Onsager's lower bound for No¹²⁺

The nobelium ion No¹²⁺ has 90 electrons and a fixed nucleus, with H = Σᵢ(−½∇ᵢ² − 102/rᵢ) + W (continuum, nonrelativistic, atomic units), where W sums 1/rᵢⱼ over 4005 pairs. Bound its lowest energy E by replacing W with a one-electron potential.

Bounds are rounded outwards (lower ones down, upper ones up). Gaps and percentages come from the printed numbers.

The Hartree–Fock determinant [Xe] 4f¹⁴ 5d¹⁰ 5f¹⁰ 6s² ⁵I gives E ≤ −32748. Its repulsion, 11561, is a spherical Hartree energy of 12066 less X = 505 for exchange and self-interaction. Dropping W leaves hydrogenic shells with 2, 8, 18, 32 and 30 electrons, so E ≥ −102²(2/2 + 8/8 + 18/18 + 32/32 + 30/50) ≥ −47859.

Smear each electron into a unit cloud ∝ exp(−|x − xᵢ|²/s²). By Newton's theorem two clouds repel by at most 1/rᵢⱼ, and the 90 clouds minus any screening charge σ have positive Coulomb energy, a square that we drop. If σ is a sum of Gaussians with charges q and radii a,

W ≥ Σᵢu(rᵢ) − D,  u(r) = Σq erf(r/√(a² + s²))/r − 1/(√(2π)s),  D = ΣΣqq′/√(π(a² + a′²)).

The electrons are now independent, so E is at least the sum of the 90 lowest levels of −½∇² − 102/r + u, less D. One Gaussian, with q = 70.3, a = 0.19 and s = 0.051, makes u = 70.3 erf(r/√0.038701)/r − 1/(0.051√(2π)) and D = 70.3²/(0.19√(2π)) ≤ 10376.89. Sturm counts bound the levels from below, per electron: 1s² −4807.60, 2s² −918.58, 2p⁶ −914.82, 3s² −242.98, 3p⁶ −236.27, 3d¹⁰ −221.95, 4s² −81.37, 4p⁶ −76.11, 4d¹⁰ −64.79, 4f¹⁴ −45.68, 5s² −45.37, 5p⁶ −43.16, 5d¹⁰ −38.72, 5f¹² −31.91, so E ≥ −24091.00 − 10376.89 ≥ −34468.

Mean radii run from 0.015 to 1.3, so let each electron take, at each r, the allowed s that makes u largest. Each row refits the parameters (the first four rows start from the later ones), and its gap is measured from −32748.

Gaussians in σ | total charge | allowed widths | E ≥ | gap | gap/X | seconds
1 | 70.3 | 0.051 | −34468 | 1720 | 3.41 | 0.4
5 | 89.58 | 0.04 | −33796 | 1048 | 2.08 | 0.4
4 | 89.6 | 0.024, 0.082 | −33431 | 683 | 1.35 | 0.6
5 | 89.5 | 0.018, 0.045, 0.13 | −33337 | 589 | 1.17 | 0.5
1 | 69.3 | all | −34165 | 1417 | 2.81 | 0.3
2 | 83.1 | all | −33365 | 617 | 1.22 | 0.3
3 | 88.2 | all | −33256 | 508 | 1.01 | 0.8
4 | 89.5 | all | −33240 | 492 | 0.974 | 1
5 | 89.7 | all | −33239 | 491 | 0.972 | 1

Of the first row's gap, more Gaussians alone remove 39%, free widths alone 18%, and both 71%.

With the single width 0.04, (q, a) = (0.78, 0.039), (4.5, 0.049), (13.9, 0.088), (34.6, 0.22), (35.8, 0.63) gives D ≤ 11441.50 and, per electron, the lower bounds 1s² −4719.38, 2s² −861.36, 2p⁶ −849.49, 3s² −232.40, 3p⁶ −222.36, 3d¹⁰ −199.66, 4s² −72.52, 4p⁶ −67.21, 4d¹⁰ −56.16, 4f¹⁴ −39.78, 5s² −28.45, 5p⁶ −26.19, 5d¹⁰ −21.89, 6s² −17.32, 5f¹⁰ −16.60, so E ≥ −22354.38 − 11441.50 ≥ −33796.

The last row's (q, a) = (1.5, 0.014), (5.1, 0.037), (13.8, 0.091), (32.4, 0.22), (36.9, 0.6) gives D ≤ 11987.52 (the unrounded sum of self-energies near 64.1, 280, 835, 1904, 905 and cross terms near 218, 254, 249, 104, 808, 836, 353, 2119, 947, 2111). At a few radii, with one term for each Gaussian and the smeared electron's self-energy last, adding the terms as rounded:

r | best s | u(r) | screened charge 102 − ru
0.01 | 0.010 | 88 + 147 + 169 + 166 + 69 − 40 = 599 | 96.0
0.03 | 0.016 | 48 + 120 + 163 + 165 + 69 − 25 = 540 | 85.8
0.1 | 0.035 | 15.0 + 50.7 + 117.7 + 153.7 + 68.6 − 11.4 = 394.3 | 62.6
0.3 | 0.082 | 5.0 + 17.0 + 46.0 + 100.4 + 63.5 − 4.9 = 227.0 | 33.9
1 | 0.30 | 1.50 + 5.10 + 13.80 + 32.40 + 35.61 − 1.33 = 87.08 | 14.9
3 | 1.2 | 0.50 + 1.70 + 4.60 + 10.79 + 12.28 − 0.33 = 29.54 | 13.4

Its lowest levels, beside those of the bare nucleus:

subshell | electrons | −102²/2n² | level ≥ | running sum
1s | 2 | −5202 | −4616.89 | −9233.78
2s | 2 | −1301 | −830.01 | −10893.80
2p | 6 | −1301 | −808.27 | −15743.42
3s | 2 | −578 | −223.85 | −16191.12
3p | 6 | −578 | −212.50 | −17466.12
3d | 10 | −578 | −190.75 | −19373.62
4s | 2 | −325 | −65.94 | −19505.50
4p | 6 | −325 | −60.39 | −19867.84
4d | 10 | −325 | −49.81 | −20365.94
4f | 14 | −325 | −34.87 | −20854.12
5s | 2 | −208 | −20.71 | −20895.54
5p | 6 | −208 | −18.35 | −21005.64
5d | 10 | −208 | −14.06 | −21146.24
5f | 12 | −208 | −8.70 | −21250.64

So E ≥ −21250.64 − 11987.52 ≥ −33239, and the gap of 491 is 1.5% of the upper bound's size and 4.2% of the repulsion. Compared with the determinant, the lowest filling has 2 more in 5f, with 2 fewer in 6s. Deleting each Gaussian in turn, without refitting, costs 68, 372, 1249, 2673 and 1049.

Evaluating each step in the determinant splits the gap (uncertified):

source | first row | last row
smearing | 689 | 213
square: clouds about their spherical mean | 392 | 272
square: that mean minus σ | 544 | 2
the rest: orbital relaxation, mesh and rounding | 95 | 4

The hole energy, u minus the potential of σ, stands in for exchange. Per electron:

orbital | ⟨r⟩ | s there | exchange | hole energy | ratio
1s | 0.015 | 0.012 | −36.0 | −54.4 | 1.5
2s | 0.062 | 0.025 | −15.2 | −26.3 | 1.7
2p | 0.052 | 0.022 | −15.2 | −29.2 | 1.9
3s | 0.15 | 0.046 | −7.99 | −14.4 | 1.8
3p | 0.14 | 0.044 | −7.86 | −15.2 | 1.9
3d | 0.12 | 0.039 | −7.73 | −16.1 | 2.1
4s | 0.32 | 0.087 | −4.37 | −7.96 | 1.8
4p | 0.32 | 0.087 | −4.21 | −8.10 | 1.9
4d | 0.31 | 0.085 | −3.96 | −8.19 | 2.1
4f | 0.29 | 0.080 | −3.58 | −8.23 | 2.3
5s | 0.64 | 0.18 | −2.15 | −4.06 | 1.9
5p | 0.66 | 0.18 | −1.99 | −3.96 | 2.0
5d | 0.71 | 0.20 | −1.69 | −3.69 | 2.2
5f | 0.83 | 0.23 | −1.27 | −3.06 | 2.4
6s | 1.3 | 0.43 | −0.595 | −1.72 | 2.9

Summed over the determinant's electrons, hole energies overshoot exchange by 37, 106, 141, 138, 54 and 2.3 in shells n = 1, 2, 3, 4, 5 and 6. The gap is 61 times the 6s orbital's binding energy, 8.00, far too coarse for ionization energies.